Lowest level of a decomino with free and hard walls

· · · · A ·
B C D E F G
· H I J · ·

In the union of these 10 unit squares, a particle has the energy ∫|∇ψ|² + ∮αψ², so that ∂ψ/∂n + αψ = 0 on the boundary. Here α = ∞ (hard, ψ = 0) along the bottom of HIJ and the left of A; and α = 0 (free, or Neumann) on every other wall. Bound the lowest eigenvalue λ, in the continuum. Which shared edges matter most to the lower bound?

Bounds are rounded outwards (lower ones down, upper ones up). Gaps and losses come from the printed bounds.

Along a straight run of squares, the energy per unit probability is at least the lowest level of an interval with the same length and end coefficients.

direction | runs | length | α at the ends | level ≥
along x | A | 1 | 0, ∞ | 2.467
along x | BCDEFG | 6 | 0, 0 | 0
along x | HIJ | 3 | 0, 0 | 0
along y | AF | 2 | 0, 0 | 0
along y | B, G | 1 | 0, 0 | 0
along y | CH, DI, EJ | 2 | 0, ∞ | 0.616

No square's two runs are cheaper than B's, so slicing gives only λ ≥ 0.

From above, try a piecewise bilinear ψ with these corner values:

 ·  ·  ·  ·  0  1  ·
19 17 11  6  0  2  2
20 13  8  4  3  2  2
 ·  0  0  0  0  ·  ·

Summed over A to J, ∫|∇ψ|² = (16 + 160 + 256 + 160 + 100 + 24 + 0 + 724 + 256 + 76)/6 = 886/3 and ∫ψ² = (28 + 10786 + 5530 + 1972 + 424 + 120 + 144 + 1348 + 448 + 148)/36 = 5237/9. So λ ≤ 2658/5237 ≤ 0.5076.

Hersch's method gives each shared edge its own number p, and adds p∫ψ² over that edge to the energy on one side and −p∫ψ² on the other, which changes nothing in total. Each square then separates into intervals with these Robin coefficients at their ends (α at walls), and λ is at least the lowest square's level. The table gives each interval's two coefficients and its ground state, with rounded constants and coordinates measured within the square, and adds up the exact levels, each rounded down.

square | x ends: ground state | y ends: ground state | level ≥
A | (∞, 0): sin(πx/2) | (−1.28, 0): cosh(1.43(1−y)) | 2.467 − 2.057 = 0.410
B | (0, 0.46): cos(0.630x) | (0, 0): 1 | 0.397
C | (−0.46, 0.3): cosh(0.561(1−x) + 0.60) | (0.96, 0): cos(0.848(1−y)) | −0.315 + 0.718 = 0.403
D | (−0.3, 0.14): cosh(0.462(1−x) + 0.31) | (0.78, 0): cos(0.783(1−y)) | −0.214 + 0.613 = 0.399
E | (−0.14, −0.08): cosh(0.474(1−x) − 0.17) | (0.81, 0): cos(0.795(1−y)) | −0.226 + 0.631 = 0.405
F | (0.08, −0.46): cosh(0.689x + 0.12) | (0, 1.28): cos(0.938y) | −0.476 + 0.880 = 0.404
G | (0.46, 0): cos(0.630(1−x)) | (0, 0): 1 | 0.397
H | (0, 0.31): cos(0.530x) | (∞, −0.96): sin(0.345y) | 0.280 + 0.119 = 0.399
I | (−0.31, 0.14): cosh(0.475(1−x) + 0.30) | (∞, −0.78): sin(0.795y) | −0.227 + 0.631 = 0.404
J | (−0.14, 0): cosh(0.383(1−x)) | (∞, −0.81): sin(0.741y) | −0.147 + 0.548 = 0.401

Hence λ ≥ 0.397, set by B and G. Subdividing tightens this. Each row below uses the optimal p on its grid for the lower bound, and Rayleigh–Ritz with piecewise biquadratic functions for the upper one. Graded parts grow as 1:3:5:… from both ends.

parts per side | numbers p | functions | lower | upper | gap/upper | time
1 | 11 | 49 | 0.400 | 0.460 | 13% | 8 ms
2 equal | 62 | 179 | 0.417 | 0.454 | 8.1% | 20 ms
4 graded | 284 | 679 | 0.433 | 0.448 | 3.3% | 40 ms
8 graded | 1208 | 2639 | 0.4399 | 0.4455 | 1.3% | 0.1 s
16 graded | 4976 | 10399 | 0.4425 | 0.4447 | 0.49% | 0.7 s

The undivided squares give 0.4005 with optimal p. Here one edge at a time is held at p = 0, a plain Neumann cut, and the others are re-optimized.

edge | size of its best p | λ ≥ | loss
B–C or F–G | 0.46 | 0 | 0.4005
A–F | 1.28 | 0.2249 | 0.1756
C–H | 0.96 | 0.2442 | 0.1563
E–J | 0.81 | 0.3527 | 0.0478
D–I | 0.78 | 0.3552 | 0.0453
C–D | 0.30 | 0.3574 | 0.0431
E–F | 0.08 | 0.3792 | 0.0213
D–E | 0.15 | 0.3939 | 0.0066
H–I | 0.32 | 0.3975 | 0.0030
I–J | 0.14 | 0.4002 | 0.0003

The largest p, 1.28 at A–F, isn't the most needed: its two squares hold 4.0% of the best trial state, and those of B–C hold 68%.